Bounds on the charge dispersion of a superconducting island with Josephson energy −5 cos φ + cos 2φ − 0.4 cos 3φ − 1.6 cos 4φ

A superconducting island has H = 4(n − g)² + V in units of its charging energy e²/2C, with V = −5 cos φ + cos 2φ − 0.4 cos 3φ − 1.6 cos 4φ. The phase φ has period 2π, and n = −i d/dφ counts Cooper pairs, with no cut-off. The offset charge is g. Bound the charge dispersion, Δ, which is the ground energy at g = ½ minus that at g = 0.

Bounds, including derived ones, are rounded outwards (lower ones down, upper ones up). The relative width of Δ's interval comes from the printed numbers.

Gauging g away makes ψ periodic at g = 0 and antiperiodic at g = ½. Let E₀ be the lowest periodic level, and E₊ and E₋ the lowest even and odd antiperiodic ones, so that Δ = min(E₊, E₋) − E₀. In z = cos φ, V = −12.8z⁴ − 1.6z³ + 14.8z² − 3.8z − 2.6. Each of these states has the sign of a known function G, so μₜ = ∫zᵗ Gψ dφ are moments of a positive measure (Handy and Bessis). Write (H − E)Gh = GR, with primes for d/dz. Then ∫GRψ = 0 for h = zᵗ is their recursion, and their Hankel minors are nonnegative.
For E₀, with G = 1 and μ₀ = 1:
  R = (4z² − 4)h″ + 4zh′ + (−12.8z⁴ − 1.6z³ + 14.8z² − 3.8z − 2.6 − E)h
  −12.8μₜ₊₄ − 1.6μₜ₊₃ + 14.8μₜ₊₂ − 3.8μₜ₊₁ + [0.2(20t² − 13) − E]μₜ − 4t(t − 1)μₜ₋₂ = 0
  μ₄ = (−13 − 5E − 19μ₁ + 74μ₂ − 8μ₃)/64
  μ₅ = (13 + 5E + 75μ₁ − 40Eμ₁ − 226μ₂ + 600μ₃)/512
  μ₆ = (−3535 − 375E − 1481μ₁ + 40Eμ₁ + 9990μ₂ − 320Eμ₂ − 2408μ₃)/4096
  μ₂μ₄ − μ₃² = (−13μ₂ − 5Eμ₂ − 19μ₁μ₂ + 74μ₂² − 8μ₂μ₃ − 64μ₃²)/64 ≥ 0
For E₊, with G = cos(φ/2) and μ₀ = 1:
  R = (4z² − 4)h″ + (8z − 4)h′ + (−12.8z⁴ − 1.6z³ + 14.8z² − 3.8z − 1.6 − E)h
  −12.8μₜ₊₄ − 1.6μₜ₊₃ + 14.8μₜ₊₂ − 3.8μₜ₊₁ + [0.8(5t² + 5t − 2) − E]μₜ − 4tμₜ₋₁ − 4t(t − 1)μₜ₋₂ = 0
  μ₄ = (−8 − 5E − 19μ₁ + 74μ₂ − 8μ₃)/64
  μ₅ = (−152 + 5E + 275μ₁ − 40Eμ₁ − 226μ₂ + 600μ₃)/512
  μ₆ = (−3000 − 375E − 4241μ₁ + 40Eμ₁ + 12870μ₂ − 320Eμ₂ − 2408μ₃)/4096
  μ₂μ₄ − μ₃² = (−8μ₂ − 5Eμ₂ − 19μ₁μ₂ + 74μ₂² − 8μ₂μ₃ − 64μ₃²)/64 ≥ 0
For E₋, with G = sin(φ/2) and μ₀ = 1:
  R = (4z² − 4)h″ + (8z + 4)h′ + (−12.8z⁴ − 1.6z³ + 14.8z² − 3.8z − 1.6 − E)h
  −12.8μₜ₊₄ − 1.6μₜ₊₃ + 14.8μₜ₊₂ − 3.8μₜ₊₁ + [0.8(5t² + 5t − 2) − E]μₜ + 4tμₜ₋₁ − 4t(t − 1)μₜ₋₂ = 0
  μ₄ = (−8 − 5E − 19μ₁ + 74μ₂ − 8μ₃)/64
  μ₅ = (168 + 5E + 275μ₁ − 40Eμ₁ − 226μ₂ + 600μ₃)/512
  μ₆ = (−3320 − 375E + 879μ₁ + 40Eμ₁ + 12870μ₂ − 320Eμ₂ − 2408μ₃)/4096
  μ₂μ₄ − μ₃² = (−8μ₂ − 5Eμ₂ − 19μ₁μ₂ + 74μ₂² − 8μ₂μ₃ − 64μ₃²)/64 ≥ 0

An h with R > 0 contradicts this, and so excludes E. For G = 1 and E = −2.001,
  h = z⁸ + 0.5z⁷ − z⁶ + 7z⁵ + 15.2z⁴ − 2.86z³ − 5.23z² + 54.07z + 67.66
  h′ = 8z⁷ + 3.5z⁶ − 6z⁵ + 35z⁴ + 60.8z³ − 8.58z² − 10.46z + 54.07
  h″ = 56z⁶ + 21z⁵ − 30z⁴ + 140z³ + 182.4z² − 17.16z − 10.46
  R = −12.8z¹² − 8z¹¹ + 26.8z¹⁰ − 84.4z⁹ + 32.941z⁸ + 217.3885z⁷ − 97.521z⁶ − 172.009z⁵ + 64.5992z⁴ + 50.60714z³ − 14.24523z² − 4.57593z + 1.31166
R is positive for −1 < z < 1, with minimum 0.048 at z ≈ 0.829. As h > 0 too, the local energy E + R/h exceeds E, and E₀ > −2.001 (Barta).
For G = 1 and E = −1.99,
  h = −z⁸ − 0.5z⁷ + z⁶ − 7z⁵ − 15z⁴ + 2.9z³ + 5.06z² − 53.7z − 66.83
  h′ = −8z⁷ − 3.5z⁶ + 6z⁵ − 35z⁴ − 60z³ + 8.7z² + 10.12z − 53.7
  h″ = −56z⁶ − 21z⁵ + 30z⁴ − 140z³ − 180z² + 17.4z + 10.12
  R = 12.8z¹² + 8z¹¹ − 26.8z¹⁰ + 84.4z⁹ − 35.49z⁸ − 218.215z⁷ + 102.582z⁶ + 167.454z⁵ − 65.638z⁴ − 44.429z³ + 12.8494z² + 2.311z + 0.2863
R is positive for −1 < z < 1, with minimum 0.025 at z ≈ 0.572. Here h < 0, so the local energy E + R/h is below E, and E₀ < −1.99.
For G = cos(φ/2) and E = −1.94,
  h = z⁶ + 100z⁵ + 330z⁴ + 50z³ − 292z² + 733z + 1855
  h′ = 6z⁵ + 500z⁴ + 1320z³ + 150z² − 584z + 733
  h″ = 30z⁴ + 2000z³ + 3960z² + 300z − 584
  R = −12.8z¹⁰ − 1281.6z⁹ − 4369.2z⁸ + 308.2z⁷ + 8329.94z⁶ + 2580.8z⁵ − 5036.2z⁴ − 1873z³ + 1121.32z² + 200.22z + 34.7
R is positive for −1 < z < 1, with minimum 1.8 at z ≈ 0.660. Also h > 0, so E₊ > −1.94.
For G = cos(φ/2) and E = −1.903,
  h = −z⁸ − 0.5z⁷ + 1.7z⁶ − 4z⁵ − 17.3z⁴ − 3.03z³ + 14.81z² − 36.58z − 91.79
  h′ = −8z⁷ − 3.5z⁶ + 10.2z⁵ − 20z⁴ − 69.2z³ − 9.09z² + 29.62z − 36.58
  h″ = −56z⁶ − 21z⁵ + 51z⁴ − 80z³ − 207.6z² − 18.18z + 29.62
  R = 12.8z¹² + 8z¹¹ − 35.76z¹⁰ + 44.88z⁹ − 33.403z⁸ − 79.3475z⁷ + 98.5551z⁶ + 27.412z⁵ − 49.0999z⁴ − 0.35609z³ + 7.19943z² − 0.68174z + 0.02763
R is positive for −1 < z < 1, with minimum 0.0062 at z ≈ 0.943. Here h < 0, so the local energy E + R/h is below E, and E₊ < −1.903.
Together these prove 0.05 < E₊ − E₀ < 0.098. The table has the best bounds found as more moments are used, each with an exactly checked h. Diagonalization guides the search for E.

moments up to | E₀ | E₊ | E₋ | Δ | seconds
z⁴ | [−6.1, 5.7] | [−5.1, 6.7] | [−5.1, 6.7] | ≤ 12.8 | 0.1
z⁶ | [−3.8, −0.2] | [−3.7, −0.1] | [0.5, 3.9] | ≤ 3.7 | 0.1
z⁸ | [−2.43, −1.4] | [−2.05, −1.68] | [1.6, 2.62] | ≤ 0.75 | 0.1
z¹⁰ | [−2.024, −1.967] | [−1.928, −1.879] | [2.171, 2.211] | [0.039, 0.145] | 0.1
z¹² | [−1.9996, −1.9918] | [−1.9054, −1.9031] | [2.1879, 2.1944] | [0.0864, 0.0965] | 0.2
z¹⁶ | [−1.995721, −1.995701] | [−1.9043578, −1.9043530] | [2.191438, 2.191453] | [0.0913432, 0.0913680] | 0.3

The last interval for Δ has a width of 2.7×10⁻⁴ times its midpoint. At g = ½ the ground state is even about φ = 0 in this gauge, and the first excitation energy lies in [4.0957910, 4.0958108].

The same method gives Δ as the capacitance is scaled, with V and the unit of energy kept.

factor | Δ
0.5 | [0.5634232, 0.5634278]
1 | [0.0913432, 0.0913680]
2 | [0.00706991, 0.00707017]
3 | [0.00096746, 0.00096831]